Quantum free energy of three oscillators with biquadratic couplings at T = 1

With ħ and Boltzmann's constant 1, H = (p_x² + p_y² + p_z²)/2 + V on the whole of space, and V = (1/2)x² + y² + (9/2)z² + (1/4)x²y² + (1/4)y²z² + (1/4)x²z². Bound F = −T ln Z, where Z = tr e^(−H/T).

Bounds are rounded outwards (lower ones down, upper ones up), and the gaps between them come from the printed numbers.

Take a Gaussian state centred at 0 with covariances [5/6, 0, 0; 0, 1/2, 0; 0, 0, 1/6] in position and [1, 0, 0; 0, 5/4, 0; 0, 0, 7/4] in momentum. By Wick, ⟨x²y²⟩ = 5/12, ⟨x²z²⟩ = 5/36, ⟨y²z²⟩ = 1/12, ⟨x²⟩ = 5/6, ⟨y²⟩ = 1/2 and ⟨z²⟩ = 1/6, so ⟨H⟩ = 2 + 5/48 + 5/144 + 1/48 + 5/12 + 1/2 + 3/4 = 551/144. The covariances' product has eigenvalues (n + ½)² = 7/24, 5/8, 5/6, and those Bose occupations give the entropy S = Σ[(n + 1)ln(n + 1) − n ln n] ≈ 1.7116. Any state has ⟨H⟩ − TS ≥ F (Gibbs–Bogoliubov), so F ≤ 2.1148.

Oscillator states |n,m,l⟩ of frequencies 5/4, 3/2 and 3 have ⟨H⟩ = (2/15)nm + (1/15)nl + (1/18)ml + (9/8)n + (68/45)m + (551/180)l + 401/144, whose lowest values are 2.785, 3.910, 4.296, 5.035, 5.554, 5.807, 5.846. By Peierls's inequality their Boltzmann factors sum to at most Z, so all those with n, m, l ≤ 9 together give F ≤ 2.1123.

From below, V = (1/2)x² + y² + (9/2)z² + P with P = (1/4)(xy)² + (1/4)(yz)² + (1/4)(xz)² ≥ 0. Dropping P lowers every level, and leaves a harmonic well with floor 0 and ω² = 1, 2, 9. The floor plus Σ T ln(2 sinh(ω/2T)), about 0.0413 + 0.4286 + 1.4489, gives F ≥ 1.9188.

Now keep P, and let Π project on the harmonic well's states of few quanta. The levels of ΠHΠ bound F from above. Replacing P by the smaller PΠ(ΠPΠ)⁻¹ΠP (Bazley–Fox) bounds it from below, and changes only finitely many harmonic levels, so the rest sum exactly. Gaps are relative to the estimated mean energy above V's minimum, Δ ≈ 3.86.
quanta | states | F ≥ | F ≤ | gap/Δ | time
1 | 4 | 2.018 | 2.326 | 8.0% | <0.01 s
2 | 10 | 2.058 | 2.185 | 3.3% | 0.01 s
3 | 20 | 2.079 | 2.135 | 1.5% | 0.01 s
4 | 35 | 2.089 | 2.114 | 0.65% | 0.02 s
6 | 84 | 2.0960 | 2.1008 | 0.12% | 0.06 s
8 | 165 | 2.09743 | 2.09832 | 0.023% | 0.2 s
11 | 364 | 2.097731 | 2.097805 | 0.0019% | 0.8 s
14 | 680 | 2.0977551 | 2.0977615 | 0.00017% | 3 s
With 10 states the first levels lie in [2.779, 2.781], [3.88, 3.92], [4.28, 4.32], [4.97, 5.04], [5.50, 5.63], [5.78, 5.86], [5.80, 5.87].

These are the bounds on F over a range of temperatures, with each simple method's parameters chosen anew.
T | harmonic: F ≥ | 680 states | Gaussian: F ≤ | Peierls: F ≤
2 | −1.023 | [−0.558, −0.552] | −0.496 | −0.500
1 | 1.918 | [2.097, 2.098] | 2.115 | 2.113
1/2 | 2.602 | [2.696, 2.697] | 2.704 | 2.705
1/4 | 2.701 | [2.776, 2.777] | 2.781 | 2.781